Four estimates tested against bounds for two electrons on a square antiprism

The bonds ⟨ij⟩ are 1–2, 1–3, 1–7, 1–8, 2–3, 2–4, 2–8, 3–4, 3–5, 4–5, 4–6, 5–6, 5–7, 6–7, 6–8, 7–8. An up and a down electron hop with amplitude −t, and have energy U on the same site and V on bonded sites. On which side of the lowest eigenvalue E₀ do the usual estimates from three moments of a state φ fall?
  (a) t = 1 on 1–2, 1–8, 2–3, 3–4, 4–5, 5–6, 6–7, 7–8 and 2 elsewhere; U = −4; V = 0; φ is built from a configuration of lowest energy
  (b) t = 1; U = 2; V = 0; φ is built from a configuration of lowest energy
  (c) t = 1; U = −2; V = −2; φ is built from a configuration of lowest energy

Bounds are rounded outwards (lower ones down, upper ones up), while estimates and Ritz values are rounded to the nearest. Percentages come from the rounded numbers as printed.

(a) Let ψ depend on the particles' sites, in the order named. No off-diagonal element is positive, so by Perron–Frobenius some ground state is nonnegative and has every symmetry. Up to the site permutations (1 2 3 4 5 6 7 8) and (1 3)(4 8)(5 7), and exchanging the electrons, the amplitudes (with their weights) are ψ₁ on [1,1] (8), ψ₂ on [1,2] (16), ψ₃ on [1,3] (16), ψ₄ on [1,4] (16), ψ₅ on [1,5] (8). The weight w counts the configurations that share an amplitude. H is symmetric for the squared norm Σ wψ², and ⟨H⟩ = Σ wψ(Hψ)/Σ wψ². On the amplitudes, H acts as
  (Hψ)₁ = −4ψ₁ − 4ψ₂ − 8ψ₃
  (Hψ)₂ = −2ψ₁ − 4ψ₂ − 2ψ₃ − 4ψ₄
  (Hψ)₃ = −4ψ₁ − 2ψ₂ − 2ψ₄ − 4ψ₅
  (Hψ)₄ = −4ψ₂ − 2ψ₃ − 4ψ₄ − 2ψ₅
  (Hψ)₅ = −8ψ₃ − 4ψ₄

φ = (1, 0, 0, 0, 0) has Hφ = (−4, −2, −4, 0, 0) and H²φ = (56, 24, 20, 16, 32). Its means of H, H² and H³ are −32/8, 448/8, −3840/8, so its energy is η = −4, with variance σ² = 40 and third central moment κ = 64. In the span of φ and Hφ, the Ritz values are η + y ± √(y² + σ²) with y = κ/(2σ²), here −16/5 ± √(16/25 + 40) ≈ −9.575, 3.175, and φ's squared overlap with the lower state is p = [1 + y/√(y² + σ²)]/2 ≈ 0.563.

For any positive ψ, the lowest level is a weighted average of the entry-by-entry ratios Hψ/ψ, as the overlap of ψ with that nonnegative ground state shows. So the least ratio is a lower bound (Barta), while ⟨H⟩ is an upper bound. ψ = (57, 40, 42, 37, 38) gives Hψ = (−724, −506, −534, −468, −484), with ratios of about −12.70, −12.65, −12.71, −12.65, −12.74. The least gives E₀ ≥ −242/19 ≥ −12.7369, and ⟨H⟩ = (−330144 − 323840 − 358848 − 277056 − 147136)/(25992 + 25600 + 28224 + 21904 + 11552) ≤ −12.6864.

Hence −12.7369 ≤ E₀ ≤ −12.6864, a gap of 0.58% of the trial energy's depth below the best unsymmetrized configuration (at −4). Numerically (uncertified) E₀ ≈ −12.6866, so the lower bound has over 99% of the slack.

Set against that enclosure, the estimates from φ (with the Ritz values and p unrounded) are
  Weinstein, η − σ: −10.325, above E₀
  Temple, η − σ²/(β − η) with the upper Ritz value for β: −9.575, above E₀
  Davidson, which multiplies the lower Ritz value's gain on η by 2 − p: −12.013, above E₀
  connected moments, η − σ⁴/κ: −29.000, below E₀
Temple's formula has returned the lower Ritz value, an upper bound: it needs a β that is at most the second level. Weinstein's interval η ± σ always holds some level, but here not the lowest.

(b) Now
  (Hψ)₁ = 2ψ₁ − 4ψ₂ − 4ψ₃
  (Hψ)₂ = −2ψ₁ − 2ψ₂ − 2ψ₃ − 2ψ₄
  (Hψ)₃ = −2ψ₁ − 2ψ₂ − 2ψ₄ − 2ψ₅
  (Hψ)₄ = −2ψ₂ − 2ψ₃ − 2ψ₄ − 2ψ₅
  (Hψ)₅ = −4ψ₃ − 4ψ₄

φ = (0, 1, 0, 0, 0) has Hφ = (−4, −2, −2, −2, 0) and H²φ = (8, 20, 16, 12, 16). Its means of H, H² and H³ are −32/16, 320/16, −1792/16, so η = −2, with σ² = 16 and κ = −8. The Ritz values are −9/4 ± √(1/16 + 16) ≈ −6.258, 1.758, and p ≈ 0.469.

ψ = (18, 22, 22, 23, 23) gives Hψ = (−140, −170, −172, −180, −180), with ratios of about −7.78, −7.73, −7.82, −7.83, −7.83. The least gives E₀ ≥ −180/23 ≥ −7.8261, and ⟨H⟩ = (−20160 − 59840 − 60544 − 66240 − 33120)/(2592 + 7744 + 7744 + 8464 + 4232) ≤ −7.7951.

Hence −7.8261 ≤ E₀ ≤ −7.7951, a gap of 0.40% of the trial energy's depth below the best unsymmetrized configuration (at 0). Numerically E₀ ≈ −7.7954, so the lower bound has over 99% of the slack.

Set against that enclosure, the estimates from φ (with the Ritz values and p unrounded) are
  Weinstein: −6.000, above E₀
  Temple: −6.258, above E₀
  Davidson: −8.520, below E₀
  connected moments: 30.000, above E₀

(c) Now
  (Hψ)₁ = −2ψ₁ − 4ψ₂ − 4ψ₃
  (Hψ)₂ = −2ψ₁ − 4ψ₂ − 2ψ₃ − 2ψ₄
  (Hψ)₃ = −2ψ₁ − 2ψ₂ − 2ψ₃ − 2ψ₄ − 2ψ₅
  (Hψ)₄ = −2ψ₂ − 2ψ₃ − 2ψ₄ − 2ψ₅
  (Hψ)₅ = −4ψ₃ − 4ψ₄

φ = (1, 0, 0, 0, 0) has Hφ = (−2, −2, −2, 0, 0) and H²φ = (20, 16, 12, 8, 8). Its means of H, H² and H³ are −16/8, 160/8, −1216/8, so η = −2, with σ² = 16 and κ = −48. The Ritz values are −7/2 ± √(9/4 + 16) ≈ −7.772, 0.772, and p ≈ 0.324.

ψ = (56, 53, 50, 38, 38) gives Hψ = (−524, −500, −470, −358, −352), with ratios of about −9.36, −9.43, −9.4, −9.42, −9.26. The least gives E₀ ≥ −500/53 ≥ −9.4340, and ⟨H⟩ = (−234752 − 424000 − 376000 − 217664 − 107008)/(25088 + 44944 + 40000 + 23104 + 11552) ≤ −9.3955.

Hence −9.4340 ≤ E₀ ≤ −9.3955, a gap of 0.52% of the trial energy's depth below the best unsymmetrized configuration (at −2). Numerically E₀ ≈ −9.3958, so the lower bound has over 99% of the slack.

Set against that enclosure, the estimates from φ (with the Ritz values and p unrounded) are
  Weinstein: −6.000, above E₀
  Temple: −7.772, above E₀
  Davidson: −11.671, below E₀
  connected moments: 3.333, above E₀